Delsarte–Yudin and Cohn–Woo three-point bounds for 17 particles on the sphere S⁵ with the long-range repulsion −r

N = 17 classical particles lie on the unit sphere in ℝ⁶, and r is the chord between two. The energy E sums −r over all 136 pairs, and E₀ is its minimum.

Bounds are rounded outwards (lower ones down, upper ones up). The percentages that pairs and triples leave or close come from the printed bounds.

With t = x·y = 1 − r²/2, a pair has f(t) = −(2 − 2t)^(1/2). The zonal polynomials of S⁵ are P₁ = t, P₂ = (6t² − 1)/5, P₃ = (8t³ − 3t)/5, P₄ = (80t⁴ − 48t² + 3)/35, … By the addition theorem, each structure factor S_k = 1 + (2/17) Σ_pairs P_k(t) is a sum of squares. For h = Σ c_k P_k,
E = 144.5 c₀ − 8.5 h(1) + Σ_pairs (f − h) + 8.5 Σ_(k≥1) c_k S_k,
so E₀ ≥ 144.5 c₀ − 8.5 h(1) if h ≤ f and c₁, c₂, … ≥ 0.

Where should h touch f? The uniform moments are ⟨t^j⟩ = 0, 1/6, 0, 1/16, … If S₁ to S_m vanished, a particle's 16 partners would have Σ t^j = 17⟨t^j⟩ − 1 = −1, 11/6, −1, 1/16, … up to j = m. Rule m, the Gauss or Radau quadrature for these sums, puts w partners at each root t of a polynomial. As f's derivatives are nonnegative, its Hermite interpolant there is an h ≤ f. Each has c_k ≥ 0, and proves E₀ ≥ 8.5 Σ w f. The last column is the rule's own 1 + Σ w P_(m+1)(t), which no real configuration can make negative. All entries are calculated from the unrounded t and w.
m | polynomial | t (w) | f(t) | lower bound | S_(m+1)
1 | 16t + 1 | −1/16 (16) | −1.458 | −198.26 | −2.1
2 | (t + 1)(18t − 1) | −1 (1.79), 1/18 (14.21) | −2.000, −1.374 | −196.431 | −1.3
3 | 12t² + 6t − 1 | −0.632 (4.07), 0.132 (11.93) | −1.807, −1.318 | −196.1253 | 1.3
At m = 4, the rule has a root outside (−1, 1). Rule 3 has S₅ = 2.0, S₆ = 0.51, S₇ = 0.52, S₈ = 1.3, S₉ = 1.1, and nothing negative up to k = 16, so by duality those degrees add nothing.

For an explicit h of degree 3, round the nodes to −0.6, −0.6, 0.1, 0.1 (doubled where h is tangent). Calculated unrounded and shown to 6 decimals, f's divided differences are
order 0: −1.788854, −1.788854, −1.341641, −1.341641
order 1: 0.559017, 0.638877, 0.745356
order 2: 0.114085, 0.152113
order 3: 0.054326
h = −1.788854 + 0.559017(t + 0.6) + 0.114085(t + 0.6)² + 0.054326(t + 0.6)²(t − 0.1)
= −1.414329 + 0.708957t + 0.173844t² + 0.054326t³
= −1.385355 + 0.72933 P₁ + 0.14487 P₂ + 0.033954 P₃.
Here f − h = (t + 0.6)²(t − 0.1)² f⁽⁴⁾(ξ)/24 ≥ 0, h(1) = −0.4772 and E₀ ≥ −196.128.

Could real particles follow rule 3? Call its shells A, B. The polynomials ℓ_a = Σ ℓ_ak P_k that are 1 on shell a and 0 on the others are 0.1727 − 1.3093 P₁, 0.8273 + 1.3093 P₁. Sums of their products would be uniform averages, so a pair in shell c, at t, would carry 17 Σ ℓ_ak ℓ_bk P_k(t)/n_k − ℓ_a(1)δ_bc − ℓ_b(1)δ_ac triangles with the other sides a and b, where n_k = 1, 6 counts harmonics. The table uses the unrounded t and ℓ.
ab on c | Gram determinant | count
AA on A | −0.702 | −0.289
AB on A | 0.289 | 3.361
BB on A | 0.544 | 8.567
AA on B | 0.289 | 1.147
AB on B | 0.544 | 2.925
BB on B | 0.952 | 8.003
The count is negative for AA on A. About one particle, each of its B partners would see others at azimuthal cosines −0.661 (×2.925), 0.117 (×8.003), so (from the unrounded values) their structure factors on S⁴ would start 0, 0, 0.3, 1.41, 1.97, 0.38.

For three distinct particles x, y, z let u = x·y, v = x·z, p = y·z − uv and q = (1 − u²)(1 − v²). The zonal polynomials of the azimuths about x become Q₀ = 1, Q₁ = p, Q₂ = (5p² − q)/4, Q₃ = (7p³ − 3pq)/4, Q₄ = (21p⁴ − 14p²q + q²)/8, Q₅ = (33p⁵ − 30p³q + 5pq²)/8, … Averaged over triples, M_k[i, j] = 15⟨u^i v^j Q_k⟩ + ⟨u^(i+j) (1 − u²)^k⟩ is positive semidefinite, by the same addition theorem, and the Gram determinant requires q ≥ p². A semidefinite program adds this up to total degree D, and interval arithmetic verifies its bound.
D | moments | nearest shells t (w) with w > 0.06, uncertified | lower bound | seconds
6 | 22 | −1 (0.2), −0.61 (3.8), −0.04 (1.9), 0.15 (10.2) | −196.1139 | 0.1
8 | 40 | −0.7 (3.1), −0.01 (7), 0.13 (2), 0.26 (3.9) | −196.0896 | 0.3
10 | 66 | −0.7 (3), −0.45 (0.1), 0.0003 (8.1), 0.25 (4.7) | −196.0892 | 0.4
12 | 101 | −0.73 (2.4), −0.6 (0.7), −0.1 (1.5), 0.03 (7), 0.26 (4.3) | −196.0873 | 1.3
14 | 146 | …, −0.69 (2), −0.2 (0.5), −0.004 (7), 0.15 (2), 0.27 (3.5) | −196.0868 | 3.7
16 | 203 | …, −0.67 (1.1), −0.42 (0.1), −0.05 (4.1), 0.06 (4.6), 0.26 (4.1) | −196.0867 | 13
At D = 14 and 16 the partners aren't all resolved into sharp shells. Each t is a group's mean, and the rms spread about the means is 0.03 and 0.02.

The best of 1000 numerical descents has, numerically, 5 kinds of site (8 + 4 + 2 + 2 + 1), with t from −0.829 to 0.355. Its verified energy gives −196.0867 ≤ E₀ ≤ −196.0614. Random positions average −187.636, so the correlation energy (the amount that the upper bound saves) is 8.425. Pairs alone leave 0.76% of the correlation energy. Triples close 17.8% of that at D = 6, 55.9% at D = 8, 56.5% at D = 10, 59.5% at D = 12, 60.3% at D = 14 and 60.4% at D = 16, leaving 0.30%.

At D = 8 the gain over pairs (uncertified) falls to 88% without M₀, 28% without M₁ and 58% without M₂. It stays above 95% without any one of q ≥ p², M₃ and M₄. At D = 16, S₁ to S₅ are 0, 0.00019, 0.00093, 1.6, 1.6 in the relaxed optimum (where 0 means under 10⁻⁴) and 0, 0.0073, 0.043, 1.6, 1.4 in the trial. On the trial, the certificate's slack comes from M₂ (41%), M₄ (23%), penalized triangles (16%), M₁ (9%), M₃ (7%) and smaller terms (4%). No pair's slack can exceed the gap, so interval bounds on it show that a ground state has every r ≥ 0.18.